Sums of squares for a spin-½ chain with XYY, XZX and YY terms

Each site n ∈ ℤ has a spin ½, with Pauli matrices Xₙ, Yₙ, Zₙ, and

H = Σₙ [−XₙYₙ₊₁Yₙ₊₂ − XₙZₙ₊₁Xₙ₊₂ − 2 YₙYₙ₊₁].

Bound the ground-state energy per site, e, by writing H as a constant plus squares.

Bounds are rounded outwards (lower ones down, upper ones up), but values after ≈ are rounded to the nearest. Gaps come from the printed numbers.

Term by term, e ≥ −4. Anticommuting terms do better, with a term shared among its translates where that helps: (−X₁Z₂X₃ − 2Y₃Y₄)² = 5 and (−(1/3)X₁Y₂Y₃ − (1/3)X₂Y₃Y₄ − (1/3)X₃Y₄Y₅)² = 1/3, so e ≥ −√5 − √(1/3) ≥ −2.814.

A square A†A has a nonnegative mean, and a Pauli string's lies in [−1, 1]. Write ≃ for equality once summed over translates.
A = 9 − 6Y₁Y₂ − X₂Z₃ − 3X₂Y₃Y₄ − 3X₂Z₃X₄ has A†A = 136 + 6X₄ − 108Y₁Y₂ − 18X₂Z₃ + 18X₃Z₄ − 54X₂Y₃Y₄ − 54X₂Z₃X₄ ≃ 136 + 6X₁ − 108Y₁Y₂ − 54X₁Y₂Y₃ − 54X₁Z₂X₃.
The summand of H is then ≃ (1/54) A†A − 68/27 − (1/9) X₁, so e ≥ −68/27 − 1/9 = −71/27 ≈ −2.6296.

A better choice:
B = 9 + iY₁Z₂ − 7Y₄Y₅ + 4iZ₁Y₃ − 7X₂Z₃X₄ has B†B = 196 − 126Y₄Y₅ − 126X₂Z₃X₄ − 14Y₁Y₂Z₃X₄ − 56Z₁X₂X₃X₄ ≃ 196 − 126Y₁Y₂ − 126X₁Z₂X₃ − 14Y₁Y₂Z₃X₄ − 56Z₁X₂X₃X₄.
C = 8 − 6Y₁Y₂ − 2X₂Z₃ − 3X₂Y₃Y₄ − 3X₂Z₃X₄ has C†C = 122 + 12X₄ − 96Y₁Y₂ − 32X₂Z₃ + 18X₃Z₄ − 48X₂Y₃Y₄ − 48X₂Z₃X₄ ≃ 122 + 12X₁ − 14X₁Z₂ − 96Y₁Y₂ − 48X₁Y₂Y₃ − 48X₁Z₂X₃.
D = 8 − 7Y₁Y₂ − 2iZ₁Y₃ − 3X₂Y₃Y₄ − 3X₂Z₃X₄ has D†D = 135 − 112Y₁Y₂ + 18X₃Z₄ − 28X₁Y₂Y₃ − 48X₂Y₃Y₄ − 48X₂Z₃X₄ + 12Z₁X₂X₃X₄ ≃ 135 + 18X₁Z₂ − 112Y₁Y₂ − 76X₁Y₂Y₃ − 48X₁Z₂X₃ + 12Z₁X₂X₃X₄.
E = 7 − 8Y₁Y₂ − 3iY₁Z₂ − 3iZ₁Y₃ − 2X₂Z₃X₄ has E†E = 135 − 48X₂ − 112Y₁Y₂ − 48X₁Y₂Y₃ − 28X₂Z₃X₄ + 12Y₁Y₂Z₃X₄ + 12Z₁X₂X₃X₄ ≃ 135 − 48X₁ − 112Y₁Y₂ − 48X₁Y₂Y₃ − 28X₁Z₂X₃ + 12Y₁Y₂Z₃X₄ + 12Z₁X₂X₃X₄.
The summand of H is then ≃ 0.00178 B†B + 0.0084 C†C + 0.0065 D†D + 0.0021 E†E − 2.53468 + 0.0006 X₁Z₂ − 0.00612 Y₁Y₂ − 0.002 X₁Y₂Y₃ − 0.00172 X₁Z₂X₃ − 0.00028 Y₁Y₂Z₃X₄ − 0.00352 Z₁X₂X₃X₄, so e ≥ −2.54892, after subtracting the sizes of the leftover strings.

Matrix-product states of bond dimension χ give e ≤ −2.241 (χ = 2), −2.293 (χ = 4), −2.306 (χ = 8) and −2.307 (χ = 16 to 32). From its unrounded means, the best has ⟨B†B⟩ = 30.2, ⟨C†C⟩ = 11.4, ⟨D†D⟩ = 10 and ⟨E†E⟩ = 9.2. With their weights these contribute 0.054 + 0.096 + 0.065 + 0.019 = 0.234 to its excess of about 0.242 over −2.54892, and the leftover strings the rest. The best product state found has −2.113, which puts the correlation energy at about 0.194. Gaps to −2.307 below are fractions of that.

A semidefinite program finds the best squares built from all strings, of limited length, in a window of sites, with leftover terms of H bounded by their size:

most factors | most sites spanned | window | strings | e ≥ | gap | time
1 | 1 | 4 | 13 | −4 | 873% | 0.01 s
1 | 1 | 12 | 37 | −4 | 873% | 0.02 s
2 | 2 | 4 | 40 | −2.498 | 98% | 0.03 s
2 | 2 | 10 | 112 | −2.445 | 71% | 0.4 s
2 | 3 | 6 | 100 | −2.417 | 57% | 0.3 s
3 | 3 | 4 | 112 | −2.471 | 85% | 0.2 s
3 | 3 | 6 | 208 | −2.407 | 52% | 2 s
2 | 3 | 10 | 184 | −2.389 | 42% | 3 s

So −2.389 ≤ e ≤ −2.307. The lower bound comes from the row (2, 3, 10), by a separate certificate that is not printed. The row (2, 3, 6) falls from −2.417 to −2.430 when the squares may not use Xₙ anywhere, −2.428 without YₙZₙ₊₁, −2.427 without YₙXₙ₊₁, −2.427 without XₙYₙ₊₁, −2.425 without YₙYₙ₊₁, −2.425 without Zₙ, −2.425 without YₙYₙ₊₂ and −2.423 without ZₙYₙ₊₂. Other strings, which it uses no more than these, were not tested.

uncertified mean | best row's optimum | trial state
XₙYₙ₊₁Yₙ₊₂ | 0.314 | 0.339
XₙZₙ₊₁Xₙ₊₂ | 0.482 | 0.457
YₙYₙ₊₁ | 0.796 | 0.755
Xₙ | 0.285 | 0.341
XₙZₙ₊₁ | 0.223 | 0.279
YₙYₙ₊₁Zₙ₊₂Xₙ₊₃ | 0.099 | 0.161
ZₙXₙ₊₁Xₙ₊₂Xₙ₊₃ | 0.194 | 0.191